Inner projections for two particles on a sphere around a magnetic monopole, with inverse-quartic repulsion

Two charged particles on a sphere that is pierced evenly by six flux quanta have H = ½(π₁² + π₂²) + V, with V = 20/r⁴ along the chord r, for unit radius. The π are kinetic momenta, every Landau level is kept, and there is no Zeeman term. E is the lowest level with total angular momentum 0, whose states are spatially symmetric.

Bounds are rounded outwards (lower ones down, upper ones up). Gaps come from the printed numbers.

Write the state as f(r) times the free state in the lowest Landau level. On f, H = 3 + K + V, and means ⟨…⟩ have the weight r¹³ on [0, 2]. Here Krᵏ = ¼k(k + 14) rᵏ − k(k + 12) rᵏ⁻², so Kr = −13/r + (15/4)r and Kr² = −28 + 8r². Its levels are 0, 8, 18, … ⟨Krᵏ⟩ = 0 and ⟨r⟩ = 28/15 give ⟨r⁻¹⟩ = 7/13, ⟨r²⟩ = 7/2, ⟨r³⟩ = 112/17, ⟨r⁴⟩ = 112/9, ⟨r⁵⟩ = 448/19, ⟨r⁶⟩ = 224/5, ⟨r⁷⟩ = 256/3 and ⟨r⁸⟩ = 1792/11.

Schwarz's inequality gives V ≥ |g⟩⟨g|/⟨g²/V⟩ for any g. Choosing g = (K − ε)f makes this weaker repulsion solvable: it lifts as many of K's levels above ε as the quadratic form G = ⟨fg⟩ + ⟨g²/V⟩ has negative directions. Try f = 1, with Kf = 0 and 1/V = r⁴/20:
⟨r⁴f²⟩ = ⟨r⁴⟩ = 112/9.
So G = (28/45)ε² − ε, negative from 0 to 1.607. Hence E − 3 ≥ 1.607.

At ε = 1.701, one level must be lifted:
f = 1 − 2.1r + 0.31r²
g = 27.3/r − 10.381 − 4.3029r + 1.95269r²
⟨fg⟩ ≈ ⟨27.3/r − 67.711 + 25.9602r + 7.77067r² − 5.434548r³ + 0.6053339r⁴⟩ ≈ −5.62565
⟨g²/V⟩ ≈ ⟨37.2645r² − 28.34013r³ − 6.358659r⁴ + 9.7976842r⁵ − 1.1013401r⁶ − 0.84022298r⁷ + 0.19064991r⁸⟩ ≈ 5.62295.
G ≈ −0.00270 < 0, so E − 3 ≥ 1.701. Bazley's projection on 1, 2, 4, 8 and 16 of K's eigenfunctions gives 1.607, 1.6961, 1.701791, 1.701833348 and 1.701833372.

Building f from the first n of 1, r, r², …, with Rayleigh–Ritz in the same, encloses E − 3. Gaps are relative to V's shift of this level, about 1.70.
n | lower | upper | gap | time
2 | 1.7002 | 1.7023 | 0.12% | 10 ms
3 | 1.701809 | 1.701838 | 0.0017% | 10 ms
4 | 1.7018326 | 1.7018340 | 8.2×10⁻⁵% | 10 ms
6 | 1.70183325 | 1.70183341 | 9.4×10⁻⁶% | 20 ms
8 | 1.70183337184 | 1.70183337263 | 4.6×10⁻⁸% | 30 ms
So, with Bazley's lower bound, 4.701833372 ≤ E ≤ 4.70183337263.